The ground-state spin of Fe₆Co as a sulfide-bridged trigonal prism with one end capped

Site 1 is Co²⁺ (s = 3/2); sites 2, 3, 4 are Fe²⁺ (s = 2); sites 5, 6, 7 are Fe³⁺ (s = 5/2). H = Σ J Sᵢ·Sⱼ over 12 bonds (model values, cm⁻¹):
J = 400 on 5–6, 5–7, 6–7
J = 200 on 2–5, 3–6, 4–7
J = 150 on 1–2, 1–3, 1–4, 2–3, 2–4, 3–4
Without diagonalizing, which total spin from 0 to 15 has the least energy E(S)? M is the total Sᶻ.

Bounds are rounded outwards (lower ones down, upper ones up). Differences and the percentage come from the printed bounds.

Lieb–Mattis fails on the loop 1–2–3–1, with its 3 antiferromagnetic bonds. A best collinear state turns 3, 4, 5 down and frustrates 1–2, 3–4, 6–7, for an energy −13650 + 2×3550 = −6550 and |M| = 2.

S(A) sums the spins on the sites A, and a ⊗ b → c gives the sizes of two spins and of their sum. In a coupled state Sᵢ acts as gᵢS(A) (projection theorem), with g = 1 at first. Joining A to B adds the energy K times the product S(A)·S(B), where K = Σ J gᵢgⱼ over the bonds between them:
  Align S(1,7) to 4: g = 3/8 for s = 3/2 and 5/8 for s = 5/2.
  Align S(3,5) to 9/2: g = 4/9 for s = 2 and 5/9 for s = 5/2.
  S₂ with S(3,5), 2 ⊗ 9/2 → 5/2: product (8.75 − 6 − 24.75)/2 = −11, K = 150×(4/9) + 200×(5/9) = 1600/9, energy −17600/9; g scales by (6 − 11)/8.75 = −4/7 and 11/7.
  S(1,7) with S₄, 4 ⊗ 2 → 2: product (6 − 20 − 6)/2 = −10, K = 150×(3/8) + 200×(5/8) = 181.25, energy −1812.5; g scales by (20 − 10)/6 = 5/3 and −2/3.
  S(2,3,5) with S₆, 5/2 ⊗ 5/2 → 2: product (6 − 8.75 − 8.75)/2 = −5.75, K = 200×(44/63) + 400×(55/63) = 4400/9, energy −25300/9; g scales by 1/2 and 1/2.
  S(1,4,7) with S(2,3,5,6), 2 ⊗ 2 → 0: product (0 − 6 − 6)/2 = −6, K = 150×(−2/7)×(5/8) + 150×(22/63)×(5/8) + 150×(−2/3)×(−2/7) + 150×(−2/3)×(22/63) + 400×(55/126)×(25/24) + 400×(1/2)×(25/24) = 10525/27, energy −21050/9.
So min E ≤ −17600/9 − 1812.5 − 25300/9 − 21050/9 < −8918.0, with S = 0. A matrix-product state certifies E(1) ≤ −9510.2. Any sector with a lower bound above that is out.

Split H − 825M into solvable pieces, whose minima add up to a lower bound. M′ is a piece's own M:
  200 S₂·S₅ − 300M′ is least at 2 ⊗ 5/2 → 1/2: 200×(−7) − 300×(1/2) = −1550; likewise S₃·S₆ and S₄·S₇
  200 S(5,6,7)² − 525M′ is least at spin 1/2: 200×0.75 − 525×(1/2) = −112.5
  75 S(1,2,3,4)² − 525M′ is least at spin 5/2: 75×8.75 − 525×(5/2) = −656.25
The pieces' fields total 525 on 1; 525 + 300 = 825 on 2…7. The field missing on single spins costs at most 300×(3/2) = 450. Subtract the squares' s(s+1) terms, 6881.25. The sum is −3×1550 − 112.5 − 656.25 − 450 − 6881.25 = −12750, so at M = S, E(S) ≥ −12750 + 825S. That reaches −9510.2 at S ≈ 3.93, and excludes S ≥ 4.

A moment bound minimizes ⟨H⟩ requiring only ⟨O†O⟩ ≥ 0 for spin polynomials O of a given degree (at degree 3, scalars and vectors on connected sites), and that S² acts as S(S+1) in the moments used. Optimality adds two facts about a sector's lowest state: ⟨[H, Sᵢ·Sⱼ×Sₖ]⟩ = 0, and ⟨[O, [H, O]]⟩ ≥ 0 for O = Σ c Sᵢ·Sⱼ. Certified bounds on E(S) (costs are for S = 1), with a dash where one wasn't run:
S | multiplets | degree 1 (6 moments, <0.1 s) ≥ | degree 2 (56, <0.1 s) ≥ | + optimality (56, 0.1 s) ≥ | + degree 3 (286, 0.4 s) ≥ | trial ≤
0 | 293 | −11076.0 | −9735.8 | −9684.1 | −9525.6 | −9508.1
1 | 834 | −11105.6 | −9733.3 | −9680.0 | −9536.7 | −9510.2
2 | 1250 | −10895.1 | −9503.2 | −9451.0 | −9316.3 | −9294.3
3 | 1490 | −10499.5 | −9056.4 | – | – | –
The spins not listed are already excluded.

Degree 1 removes none; degree 2 removes S = 2 and 3; optimality removes none; degree 3 removes none. E(1) is enclosed to 26.5 cm⁻¹ (0.28% of 9510.2). The bounds don't decide between S = 0 and 1. The trial energy for S = 0 is 2.1 cm⁻¹ above that for 1, and E(0) is enclosed to 17.5. The collinear 2 is ruled out.

Uncertified mean ⟨Sᶻᵢ⟩ at M = S = 1 in the last relaxation (trial state in brackets): 1.22 (1.23) on {1}, −0.17 (−0.16) on {2,3,4}, 0.09 (0.08) on {5,6,7}. Over all sites they add up to M, apart from rounding.